Exactly solvable pieces for the SU(5) Heisenberg model on the stacked deltoidal trihexagonal lattice, J = (1/3, 1/4, 1/2, 1/3, 1)

SU(5) spins, each with five colours, sit on the infinite stacked deltoidal trihexagonal lattice (identical layers directly above each other). Its 3D cell has six sites (A, B1 to B3, C1, C2), and B1(−1,1,0) is B1 shifted by (−1,1,0) cells. Each cell's 18 bonds form five symmetry classes:
class 1, J₁ = 1/3: A–B1, A–B1(−1,1,0), A–B2, A–B2(−1,0,0), A–B3, A–B3(0,1,0) (in a layer, making sheets)
class 2, J₂ = 1/4: B1–C1, B1–C2, B2–C1(0,1,0), B2–C2, B3–C1, B3–C2(−1,0,0) (in a layer, making sheets)
class 3, J₃ = 1/2: B1–B1(0,0,1), B2–B2(0,0,1), B3–B3(0,0,1) (between layers, making chains)
class 4, J₄ = 1/3: A–A(0,0,1) (between layers, making chains)
class 5, J₅ = 1: C1–C1(0,0,1), C2–C2(0,0,1) (between layers, making chains)
H = Σ J Pᵢⱼ counts each bond once, and Pᵢⱼ swaps two sites' colours. Bound the ground-state energy per site, e.

Decimal bounds are rounded outwards (lower ones down, upper ones up). Gaps and percentages come from the printed numbers.

Let pₖ be the mean of ⟨P⟩ over class k. The classes have 1, 1, 1/2, 1/6 and 1/3 bonds per site, so e = (1/3)p₁ + (1/4)p₂ + (1/4)p₃ + (1/18)p₄ + (1/3)p₅. An operator inequality on a small piece, averaged over its symmetry copies, constrains p₁, p₂, p₃, p₄ and p₅ in any state. Minimizing e under such constraints gives a lower bound. A piece's sites are numbered as listed. The sum C of all swaps within a set equals Σ (column − row) over the boxes of its Young diagram, which has at most five rows, and subsets' diagrams combine by the Littlewood–Richardson rule. Diagrams are given by row lengths, in the order of the C terms.

Single bonds allow −1 ≤ p₁, p₂, p₃, p₄, p₅ ≤ 1, so e ≥ −11/9, with the optimum p = (−1, −1, −1, −1, −1).

Stars.
(a) On the six-arm star {B1, A, C1, C2, B1(0,0,1), B1(0,0,−1), A(1,−1,0)}, P₁₂+P₁₃+P₁₄+P₁₅+P₁₆+P₁₇ = C(1…7) − C(2…7) has minimum −4, at [2,2,1³] [2,2,1,1] (C = −9, −5) and [3,1⁴] [3,1³] (C = −7, −3), and next −3, for example at [2³,1] [2³] (C = −6, −3). Its bonds 1–2, 1–7 (class 1), 1–3, 1–4 (class 2) and 1–5, 1–6 (class 3) give 2p₁ + 2p₂ + 2p₃ ≥ −4, which the last optimum's −6 violates.
(b) On the eight-arm star {A, B1, B2, B3, A(0,0,1), A(0,0,−1), B2(−1,0,0), B3(0,1,0), B1(−1,1,0)}, P₁₂+P₁₃+P₁₄+P₁₅+P₁₆+P₁₇+P₁₈+P₁₉ = C(1…9) − C(2…9) has minimum −4, at [2⁴,1] [2⁴] (C = −12, −8), [3,2,2,1,1] [3,2,2,1] (C = −8, −4), [3,3,1³] [3,3,1,1] (C = −6, −2) and others, and next −3. Its bonds 1–2, 1–3, 1–4, 1–7, 1–8, 1–9 (class 1) and 1–5, 1–6 (class 4) give 6p₁ + 2p₄ ≥ −4, which the last optimum's −8 violates.
By p₄ ≥ −1, p₅ ≥ −1, (a) and (b), e = (1/36)p₄ + (1/3)p₅ + (1/8)(2p₁ + 2p₂ + 2p₃) + (1/72)(6p₁ + 2p₄) ≥ −1/36 − 1/3 − 1/2 − 1/18 = −11/12, now at p = (−1/3, −2/3, −1, −1, −1).

Complete multipartite pieces gain nothing, as p = (−1/3, −2/3, −1, −1, −1) still satisfies all 3 inequalities kept for these pieces, which aren't listed here.

Trial states give upper bounds.
A group of n sites, antisymmetrized in n colours, has P = −1 inside. Between groups of n and m sites with s colours in common, ⟨P⟩ = s/(nm).
Colour {A, B1, A(0,0,1), B1(0,0,1)} with 1,2,3,4, {B2, C2, B2(0,0,1), C2(0,0,1)} with 1,2,4,5 and {B3, C1, B3(0,0,−1), C1(0,0,−1)} with 1,2,3,5, and repeat by (1,0,0), (0,1,1) and (0,0,2). Then p₁ = (2 × (−1) + 8 × 3/16 + 2 × 1/4)/12 = 0, p₂ = (4 × (−1) + 8 × 3/16)/12 = −5/24, p₃ = (3 × (−1) + 3 × 1/4)/6 = −3/8, p₄ = (−1 + 1/4)/2 = −3/8 and p₅ = (2 × (−1) + 2 × 1/4)/4 = −3/8, so e ≤ −7/24 < −0.2916.
Colour {A, B2, A(0,0,−1), B2(0,0,−1), B2(0,0,−2)} with 1,2,3,4,5, {B1, C1, B1(0,0,−1), C1(0,0,−1), C1(0,0,−2)} with 1,2,3,4,5, {B3, A(0,0,1), B1(0,0,1), B3(0,0,1), B3(0,0,2)} with 1,2,3,4,5 and {C2, C2(0,0,1), C2(0,0,2)} with 1,2,3, and repeat by (1,0,0), (0,1,1) and (0,0,3). Then p₁ = (4 × (−1) + 14 × 1/5)/18 = −1/15, p₂ = (2 × (−1) + 16 × 1/5)/18 = 1/15, p₃ = (5 × (−1) + 4 × 1/5)/9 = −7/15, p₄ = (−1 + 2 × 1/5)/3 = −1/5 and p₅ = (4 × (−1) + 1/5 + 1/3)/6 = −26/45, so e ≤ −44/135 < −0.3259.
Random colours have e = 11/45, and the second state gains 77/135 on that.

Each row keeps the pieces above it, except in the last column. Gaps run from the exact fractions above to the −44/135 of the second state, relative to that gain.
pieces added | inequalities kept for these pieces (the strongest for each left side) | e ≥ | gap | e ≥ from these and single bonds
single bonds | 10 | −1.2223 | 157% | −1.2223
stars | 27 | −0.9167 | 104% | −0.9167
complete multipartite pieces | 3 | −0.9167 | 104% | −1.2223
Of the inequalities kept in all rows together, 28 aren't printed above, as no bound in the table needs them.

So −0.9167 ≤ e ≤ −0.3259. The second state leaves slack 4/5 in p₄ ≥ −1, 19/45 in p₅ ≥ −1, 46/15 in (a) and 16/5 in (b). Multiplied by 1/36, 1/3, 1/8 and 1/72, that is 3.8%, 23.8%, 64.9% and 7.5% of the gap of 319/540. With e ≤ −44/135, the inequalities above force p₅ ≤ 0.773.

Varying J₁ alone also uses:
  3p₂ + 2p₅ ≥ −4, from equal weights on the five-arm star {C1, B1, B3, B2(0,−1,0), C1(0,0,1), C1(0,0,−1)}
  6p₁ ≥ −4, from equal weights on the six-arm star {A, B1, B2, B3, B2(−1,0,0), B3(0,1,0), B1(−1,1,0)}
The bound is then a broken line:
J₁ | optimal p | e ≥
0 to 5/12 | (−1/3, −2/3, −1, −1, −1) | −29/36 − (1/3)J₁
5/12 to 2 | (−2/3, −2/3, −2/3, 0, −1) | −2/3 − (2/3)J₁